Cutting an acyclic C₁₂H₁₄ cation into fragments: lower bounds in the Hubbard model

The neutral parent is C₁₂H₁₄, with the SMILES C=CC=CC=C(C=C)C(=C)C=C. Its 12 carbons, numbered in that order, have one π orbital each, and the 11 bonds are 1–2–…–8, 9–10, 11–12, 6–9 and 9–11. The Hamiltonian is H = −t Σ hᵢⱼ + U Σ nᵢ↑nᵢ↓, where hᵢⱼ = Σσ (c†ᵢσ cⱼσ + h.c.) hops along a bond. Here t = 1 and U = 4, so energies are in units of t.

We bound E₀, the lowest energy of this finite lattice model with 11 π electrons, using interacting pieces of at most six atoms.

Bounds are rounded outwards (lower ones down, upper ones up). Gaps and percentages come from the printed numbers.

From above, the best determinant found gives −5.991 and a Lanczos vector of spin 1/2 over 731,808 determinants gives E₀ ≤ −7.612, with a hopping energy of −11.3. For a lower bound, put xᵢ = nᵢ − 1 and qᵢ = xᵢ²/2. Since Σxᵢ = −1, the on-site terms equal 4Σqᵢ − 2, and any multiple μ(Σxᵢ + 1) can be subtracted. If H is cut into pieces, E₀ is at least the sum of their lowest eigenvalues, each taken over all electron numbers N and spins S (Anderson's bound).

Start with the bonds. Each term is shared equally among those of the 11 pieces that contain it. Here μ = −1.8, which leaves a constant of −0.2. Like pieces share a row.

piece | how many | N, S | energy ≥
−h₁₂ + 4q₁ + 2q₂ + 1.8x₁ + 0.9x₂ | 3 | 2, 0 | −1.042
−h₂₃ + 2(q₂ + q₃) + 0.9(x₂ + x₃) | 3 | 2, 0 | −1.237
−h₅₆ + 2q₅ + (4/3)q₆ + 0.9x₅ + 0.6x₆ | 3 | 2, 0 | −1.343
−h₆₉ + (4/3)(q₆ + q₉) + 0.6(x₆ + x₉) | 1 | 2, 0 | −1.442
−h₉,₁₀ + (4/3)q₉ + 4q₁₀ + 0.6x₉ + 1.8x₁₀ | 1 | 2, 0 | −1.160

So E₀ ≥ −0.2 − 3×1.042 − 3×1.237 − 3×1.343 − 1.442 − 1.160 = −13.668. The pieces' ground states disagree: ⟨q₇⟩ is 0.111 in {7, 8} but 0.156 in {6, 7} (the trial state has 0.122). Moving a little of a term to the piece where it contributes the higher energy raises the sum.

The next table tunes the shares, then adds a free-electron piece that spans the whole graph (its minimum is −Σ|one-electron levels|), and then lets overlapping pieces trade terms Sᵢ·Sⱼ, xᵢxⱼ and longer hops that cancel in the sum. Each entry has its own tuned μ. A piece that lies inside a larger one is dropped.

pieces | how many | atoms in each | equal | tuned | free piece | trades | gap/hopping energy | seconds
bonds | 11 | 2 | −13.470 | −13.365 | −11.107 | −11.107 | 31% | 2.4
stars (an atom and its neighbours) | 8 | 3–4 | −9.233 | −8.639 | −8.639 | −8.620 | 8.9% | 3.0
connected triples | 12 | 3 | −9.974 | −9.189 | −9.122 | −9.051 | 13% | 4.3
connected sets of four | 15 | 4 | −9.849 | −8.376 | −8.376 | −8.265 | 5.8% | 12
bonds with all their neighbours | 7 | 4–6 | −9.221 | −8.162 | −8.162 | −8.065 | 4.0% | 17

For the bonds with all their neighbours, the three steps remove 66%, 0% and 6% of the equal shares' gap.

Here is a whole certificate on the bonds with all their neighbours, with the shares from the column “tuned” rounded. Here μ = −1.1, which leaves a constant of −0.9. Three pieces are left with no terms. A piece's slack is its mean in the trial state less its bound.

piece | copies | N, S | energy ≥ | slack
−(h₁₂ + h₂₃) − 0.4h₃₄ + 4(q₁ + q₂) + 3q₃ + 0.7q₄ + 1.1(x₁ + x₂) + 0.8x₃ + 0.3x₄ | 1 | 4, 0 | −1.570 | 0.095
−0.6h₃₄ − h₄₅ − 0.5h₅₆ + q₃ + 3.3q₄ + 3.1q₅ + 0.6q₆ + 0.3(x₃ + x₆) + 0.8x₄ + 0.9x₅ | 1 | 3, 1/2 | −1.549 | 0.198
−0.5h₅₆ − (h₆₇ + h₇₈) − 0.4h₆₉ + 0.9q₅ + 2.7q₆ + 4(q₇ + q₈) + 0.5q₉ + 0.2x₅ + 0.7x₆ + 1.1(x₇ + x₈) + 0.1x₉ | 1 | 5, 1/2 | −1.890 | 0.182
−0.6h₆₉ − (h₉,₁₀ + h₉,₁₁ + h₁₁,₁₂) + 0.7q₆ + 3.5q₉ + 4(q₁₀ + q₁₁ + q₁₂) + 0.1x₆ + x₉ + 1.1(x₁₀ + x₁₁ + x₁₂) | 1 | 5, 1/2 | −2.284 | 0.105

So E₀ ≥ −0.9 − 1.570 − 1.549 − 1.890 − 2.284 = −8.193. The slacks add up to 0.580, which is this certificate's gap up to rounding, and 34% of that lies in the piece on {3, 4, 5, 6}. The best entry in the table of all the cuts gives −8.065 ≤ E₀ ≤ −7.612.